The dipole moment μ_z of chloramine from energy bounds alone

Chloramine, NH₂Cl, has the mirror plane yz, with z pointing from N to Cl and the NH₂ bisector tilted by ω from −z towards +y. It has N–H = 1.02 Å, N–Cl = 1.77 Å, ∠HNH = 105° and ω = 67°. Ĥ is the Coulomb Hamiltonian of 12 electrons (14 more are frozen) in 9 orbitals: 7a′² 2a″² 8a′² 9a′² 3a″² 10a′² of Hartree–Fock (RHF) in cc-pVDZ, and the 3 virtual combinations closest to the STO-3G space. Its rounded integrals define a finite-basis problem, not the continuum one. Energies are in mEh, with totals counted from E(RHF) = −515.072 Eh. The Fock levels are 7a′ −1011 (65% on Cl), 2a″ −690 (56% on N), 8a′ −598 (49% on N), 9a′ −527 (54% on Cl), 3a″ −452 (94% on Cl), 10a′ −409 (60% on Cl), 11a′ 257 (52% on N), 12a′ 559 (59% on H) and 4a″ 579 (59% on H). Percentages are uncertified weights of orbitals on sets of like atoms and, below, of vectors in excitations i → a of the RHF determinant (only the largest are listed).

ψ is the lowest of 1292 ¹A′ states (in Cs), and A is the dipole moment μ_z, Σqz over all charges q, about the centre of nuclear charge (in D). Operators are projected on these states. Enclose ⟨A⟩ in ψ from the concavity of the lowest energy of Ĥ + λA, using a sharp floor under the second level and these trial states, found anew at each λ in fixed orbitals: configuration interaction truncated by excitation rank. Bounds are rounded outwards. Widths are taken from the printed bounds; other table entries, intermediate steps and diagnostics use unrounded values.

As exceptions, the worked example's bounds on ⟨A⟩, its δ, each λ* and ratios quoted in the text come from the printed numbers. The Ritz bound U is rounded up, and Temple's L down.

Shell by shell, RHF gives −13.354 (frozen electrons) + 2×0.049 (7a′) + 2×5.338 (2a″) + 2×1.589 (8a′) + 2×1.140 (9a′) − 2×2.434 (3a″) + 2×0.344 (10a′) ≈ −1.30. A's spectrum lies between A₋ = −12.7 and A₊ = 48.8. With ψ as a trial state, the lowest ¹A′ level of Ĥ + λ(A + 1.3) obeys E₀(λ) ≤ E₀(0) + λ(⟨A⟩ + 1.3). So ⟨A⟩ is enclosed by a Ritz bound U ≥ E₀(0) and Temple's L = E − σ²/(β − E) ≤ E₀(±λ), where E and σ are a trial state's mean energy and spread. β is the second level (at λ = 0, 91% 10a′ → 11a′) rounded down, and is proved by an untimed Cholesky factorization after lifting the lowest state. λ is in mEh per D.

CISDT (394 functions) has U = −57.3. At λ = 20, L = −71.07 − 57.089²/(178 + 71.07) ≈ −84.2, so ⟨A⟩ ≥ −1.3 + (−84.2 + 57.3)/20 ≈ −2.7. At λ = −20, L = −81.05 − 66.369²/(177 + 81.05) ≈ −98.2, so ⟨A⟩ ≤ −1.3 + (−57.3 + 98.2)/20 ≈ 0.8.
λ | E | σ | β | L | ⟨A⟩
−100 | −535.3 | 91.0 | −386 | −590.8 | ≤ 4.1
−50 | −185.5 | 65.4 | 41 | −204.4 | ≤ 1.7
−20 | −81.0 | 66.4 | 177 | −98.2 | ≤ 0.8
−10 | −64.5 | 66.2 | 202 | −81.0 | ≤ 1.1
−5 | −59.8 | 65.6 | 208 | −75.9 | ≤ 2.5
0 | −57.4 | 64.6 | 211 | −73.0 | –
5 | −57.3 | 63.3 | 209 | −72.4 | ≥ −4.4
10 | −59.6 | 61.6 | 202 | −74.1 | ≥ −3.0
20 | −71.1 | 57.1 | 178 | −84.2 | ≥ −2.7
50 | −159.9 | 43.2 | 45 | −169.1 | ≥ −3.6
100 | −462.3 | 71.0 | −297 | −492.9 | ≥ −5.7

Summed over excited states, the uncertified curvature −E₀″(0) is χ = 2×0.702²/270 (91% 10a′ → 11a′) + 2×0.912²/375 (63% 9a′ → 11a′) + 2×2.23²/571 (58% 10a′ → 12a′) + 2×4.25²/587 (53% 8a′ → 11a′) + … ≈ 0.0930. If the uncertainty δ = U − L(0) = 15.7 and χ stayed constant, ±λ would give a width of 2δ/λ + χλ, which is least, 3.4, at λ* = √(31.4/0.0930) ≈ 18. Of the actual 3.5, rounding aside, about 55% comes from curvature, 41% from the errors of L and the rest from the error of U.

For each trial space, trying round λ in a range set by λ*, the excitation gap and A's spread, and with the width in units of 0.261, the distance from RHF's −1.302 to the uncertified true −1.041:
trial | dimension | ms each | δ | λ* | best λ tried | lower | upper | width
RHF | 1 | <0.1 | 440 | 97 | ±20 | A₋ | 29 | 160
CISD | 102 | 0.5 | 19 | 20 | ±20 | −3.4 | 1.3 | 18
CISDT | 394 | 4 | 16 | 18 | ±20 | −2.7 | 0.8 | 13
CISDTQ | 879 | 41 | 0.27 | 2.4 | ±2 | −1.27 | −0.81 | 1.8
CISDTQ5 | 1197 | 110 | 0.11 | 1.5 | ±2 | −1.20 | −0.88 | 1.2

From CISDT to CISDTQ5, δ shrinks 150-fold and the width 11-fold. The RHF value, −1.302, is first excluded by CISDTQ, and CISDTQ5 proves that correlation in this space raises ⟨A⟩ by 0.10 to 0.43 D. ⟨A⟩ is negative, as CISDTQ is the first to prove. Of the uncertified shift, 0.261, changes of occupation (chiefly 2a″ −0.021, 8a′ −0.026, 9a′ −0.019, 11a′ +0.044 and 4a″ +0.022) supply 0.130. The other 0.131 is off-diagonal, A_pq times the density matrix, with its largest terms from 8a′–11a′ (2×2.75×0.0349 ≈ 0.19), 9a′–10a′ (2×3.43×(−0.00942) ≈ −0.065) and 8a′–9a′ (2×1.03×0.0162 ≈ 0.033).

Varying N–Cl, with new orbitals but λ kept near its best value above, CISDTQ5 gives:
N–Cl | RHF value | β − U | δ | λ | lower | upper
1.50 Å | −1.05 | 430 | 0.041 | ±1 | −0.97 | −0.82
1.77 Å | −1.3 | 270 | 0.11 | ±2 | −1.20 | −0.88
2.10 Å | −2.33 | 160 | 0.29 | ±2 | −1.83 | −1.26
2.40 Å | −3.64 | 98 | 0.65 | ±2 | −2.28 | −1.28
2.80 Å | −5.48 | 52 | 1.7 | ±5 | −2.5 | −0.7